Two electrons in a prolate quantum dot

Two electrons in a trap with frequencies 1.8, 1.8 and 1 have the relative Hamiltonian H = p² + ¼[3.24(x² + y²) + z²] + λ/r on ℝ³, in oscillator units, with λ = 6. E₁ ≤ E₂ ≤ … are its singlet levels that are even in z, with angular momentum 2 about that axis.

Bounds, including ρ, are rounded outwards (lower ones down, upper ones up). Gaps come from the printed numbers.

At λ = 0, the levels (i + ½) + 1.8(j + 1), with i even and j = 2, 4, …, begin with 5.9 at (0, 2), 7.9 at (2, 2), 9.5 at (0, 4), 9.9 at (4, 2), 11.5 at (2, 4), 11.9 at (6, 2) and 13.1 at (0, 6). The tangent 6/r ≥ 9/2.47 − 3r²/2.47³ takes 0.796325 off each squared trap frequency, leaving modes 0.45130 and 1.56323. So E₁ ≥ 8.559 from 3.64372 + 0.5 × 0.45130 + 3 × 1.56323 and E₂ ≥ 9.461 from 3.64372 + 2.5 × 0.45130 + 3 × 1.56323.

Trial functions are rᵏ Y(l, m = 2) exp(−0.325r²), with θ the angle from the z axis and |l| ≤ k ≤ D. H sends rᵏ to [l(l + 1) − k(k + 1)]rᵏ⁻² + λrᵏ⁻¹ + (1.3k + 1.95)rᵏ + (0.3875 − 0.56 cos²θ)rᵏ⁺², and between l = 2, 4 and 6, cos²θ has diagonal 1/7, 31/77, 5/11 and couplings √(4/147) and √(224/4719).

Levels rise with λ, and if Eₙ₊₁ ≥ ρ, a state with mean η < ρ and variance σ² proves Eₙ ≥ η − σ²/(ρ − η). So start from E₇ ≥ 13.1, and raise λ while the Ritz value of E₆ (D = 28) stays under that.
λ | Ritz values just below η | η − σ²/(ρ − η) | from here on
3.7 | 9.32, 11.11, 11.27, 12.80 | 13.0348 − (3.3×10⁻¹⁰)/(13.1 − 13.0348) | E₆ ≥ 13.034
4.3 | 8.09, 9.55, 11.31, 11.54 | 12.9994 − (2.2×10⁻¹¹)/(13.034 − 12.9994) | E₅ ≥ 12.999
6 | 8.88, 10.18, 11.86 | 12.2821 − (9.3×10⁻¹³)/(12.999 − 12.2821) | E₄ ≥ 12.282

At λ = 6, take ρ = 12.282. On the lowest three Ritz vectors, each negative eigenvalue μ of H − ρ against (H − ρ)² gives one of Lehmann's lower bounds ρ + 1/μ, from E₃ down. E₁'s gap is relative to its Coulomb shift 2.98.
D | functions | E₃ | E₂ | E₁ | σ² for E₁ | gap | time
4 | 4 | [10.00, 12.66] | [8.86, 10.70] | ≤ 8.915 | 0.13 | – | 8 ms
6 | 9 | [10.10, 12.30] | [8.87, 10.27] | ≤ 8.883 | 0.024 | – | 9 ms
8 | 16 | [10.32, 12.01] | [9.86, 10.19] | [8.8779, 8.8794] | 0.0026 | 0.050% | 10 ms
12 | 36 | [11.802, 11.860] | [10.17522, 10.17564] | [8.8790365, 8.8790406] | 1.3×10⁻⁵ | 0.00014% | 20 ms
16 | 64 | [11.85622, 11.85674] | [10.1755602, 10.1755620] | [8.879039569, 8.879039580] | 3.5×10⁻⁸ | 3.7×10⁻⁷% | 50 ms
For E₁ alone, ρ = 9.461 would have served too. E₁'s trial state has weights 0.8651, 0.1233, 0.0109, 0.0007 in l = 2, 4, 6, 8, and under 0.0001 in each other l.